The Hartree–Fock weight in cis-HSiSH, from energy moments

HSiSH is a chain H–Si–S–H′ with dihedral angle τ (0° is cis), with z pointing from Si to S and H in the yz plane on the +y side. It has Si–H = 1.53 Å, Si–S = 2.16 Å, S–H′ = 1.36 Å, ∠HSiS = 95°, ∠H′SSi = 102° and τ = 0°. Ĥ is the Coulomb Hamiltonian of 8 electrons (24 more are frozen) in 8 orbitals: 11a′² 12a′² 3a″² 13a′² of Hartree–Fock (RHF) in cc-pVDZ, and the 4 virtual combinations closest to the STO-3G space. Its rounded integrals define a finite-basis problem, not the continuum one. Energies are in mEh, with totals counted from E(RHF) = −687.608 Eh. The Fock levels are 11a′ −556 (49% on S), 12a′ −427 (65% on S), 3a″ −395 (91% on S), 13a′ −346 (79% on Si), 4a″ 129 (91% on Si), 14a′ 318 (68% on Si), 15a′ 374 (39% on S) and 16a′ 470 (44% on Si). Percentages are uncertified weights of orbitals on atoms and, below, of vectors in excitations i → a of the RHF determinant (only the largest are listed).

ψ is the lowest of 924 ¹A′ states (in Cs), with energy E₀. Bound w = |⟨Φ|ψ⟩|², for the RHF determinant Φ, from its Lanczos coefficients a_k (diagonal) and b_k, which encode its energy moments, and a sharp floor under the second level. Bounds are rounded outwards. Widths are taken from the printed bounds; other table entries, intermediate steps and diagnostics use unrounded values.

As exceptions, (V/D)², the share of the variance and the share of the slack come from the printed numbers.

The second ¹A′ level (85% 3a″ → 4a″), rounded down, is β = 232. A verified Cholesky factorization of Ĥ − β plus a rank-one term proves that only ψ lies below it (this step needs the whole matrix, and is not timed below). So w is Φ's whole weight below 232. These are the heaviest excitations in ψ, each with the norm V and mean energy D of its part of ĤΦ, and the first-order weight (V/D)² (all uncertified):
excitation | coupling V | energy D | (V/D)² | weight in ψ
13a′² → 4a″² | 41 | 426 | 0.0093 | 0.0070
12a′ 3a″ → 4a″ 14a′ | 54 | 970 | 0.0031 | 0.0034
11a′² → 15a′² | 77 | 1297 | 0.0035 | 0.0033
3a″ → 4a″ | 0 | – | 0 | 0.0024
13a′² → 14a′² | 44 | 843 | 0.0027 | 0.0023

Their V² make up 34% of the variance, b₁² = 192.71². With a₁ = 0, Cantelli's inequality gives w ≥ 232²/(232² + 192.71²) ≈ 0.591. Next, a₂ = 1160.83, so the Ritz values are 580.415 ∓ √(580.415² + 192.71²) = −31.16 and 1191.99. As E₀ is below the first, averaging (Ĥ − 1191.99)² in Φ gives w ≤ (192.71² + 1191.99²)/1223.15² ≈ 0.975 (Gauss). For the other side, the pivots of the Lanczos matrix minus β start from d₁ = −232, with d₂ = 1160.83 − 232 + 192.71²/232 = 1088.9. Closing the chain with a* = β + b₂²/d₂ = 232 + 395.19²/1088.9 = 375.4 makes β an eigenvalue, with the levels −44.6, 232 and 1348.8 (Gauss–Radau) and the lowest eigenvector (1, −0.2312, 0.2176). No spectrum with these moments has less weight below β (Chebyshev–Markov–Stieltjes), so w ≥ 1/(1 + 0.2312² + 0.2176²) ≈ 0.908.

Repeating this for 10 steps (4 ms to find a_k and b_k), the lowest levels also enclose E₀ (Lehmann, Ritz). The last column uses the uncertified w = 0.96053:
k | a_k | b_k | d_k | a* | E₀ ≥ | E₀ ≤ | w ≥ | w ≤ | width/(1 − w)
1 | 0 | 193 | −232 | 72 | −160.1 | 0 | 0.591 | 1 | 10
2 | 1161 | 395 | 1089 | 375 | −44.6 | −31.1 | 0.908 | 0.975 | 1.7
3 | 1634 | 901 | 1259 | 877 | −37.2 | −33.7 | 0.947 | 0.969 | 0.56
4 | 1948 | 1087 | 1070 | 1336 | −36.0 | −34.6 | 0.954 | 0.966 | 0.30
5 | 2796 | 1348 | 1460 | 1476 | −35.58 | −35.03 | 0.9580 | 0.9630 | 0.13
6 | 3124 | 1753 | 1648 | 2096 | −35.44 | −35.18 | 0.9592 | 0.9620 | 0.071
7 | 3829 | 1522 | 1733 | 1568 | −35.37 | −35.26 | 0.9599 | 0.9613 | 0.035
8 | 3258 | 1405 | 1690 | 1400 | −35.335 | −35.291 | 0.96033 | 0.96092 | 0.015
9 | 2611 | 1301 | 1211 | 1630 | −35.325 | −35.305 | 0.96047 | 0.96075 | 0.0071
10 | 2483 | 1172 | 852 | 1845 | −35.3216 | −35.3143 | 0.96050 | 0.96064 | 0.0035

At k = 3, 62% of the slack is in the lower bound, whose spectrum puts 0.029 at 232. The true second level has 0.0042, and the heaviest excited levels have 0.0042 at 232 (85% 3a″ → 4a″), 0.0024 at 394 (50% 13a′ → 15a′) and 0.0033 at 404 (67% 13a′² → 4a″²), uncertified. Lowering β to 98 or 18 would leave w ≥ 0.899 or 0.672. Knowing E₀ = −35.32 would give Eckart's w ≥ 232/267.32 ≈ 0.867, and Gordon's w ≤ 1/(1 + (35.32/192.71)²) ≈ 0.968, and then [0.952, 0.964] at k = 2, [0.9584, 0.9616] at k = 3 and [0.9597, 0.9610] at k = 4.

Varying Si–S, with new orbitals each time:
Si–S | b₁ | a₂ | b₂ | β | w ≥ (Cantelli) | w at k = 2 | w later | heaviest excitation
1.90 Å | 191 | 1214 | 405 | 299 | 0.709 | [0.933, 0.977] | [0.9643, 0.9672] at k = 5 | 0.60% 13a′² → 4a″²
2.16 Å | 193 | 1161 | 395 | 232 | 0.591 | [0.908, 0.975] | [0.9580, 0.9630] at k = 5 | 0.70% 13a′² → 4a″²
2.50 Å | 193 | 1086 | 396 | 163 | 0.417 | [0.852, 0.972] | [0.9499, 0.9532] at k = 7 | 0.63% 13a′² → 14a′²
2.90 Å | 189 | 1024 | 402 | 108 | 0.245 | [0.755, 0.969] | [0.9355, 0.9400] at k = 8 | 1.9% 13a′² → 14a′²
3.50 Å | 187 | 979 | 414 | 60 | 0.093 | [0.572, 0.968] | [0.9043, 0.9085] at k = 10 | 4.3% 13a′² → 14a′²

So w falls at each step from 1.90 Å to 3.50 Å.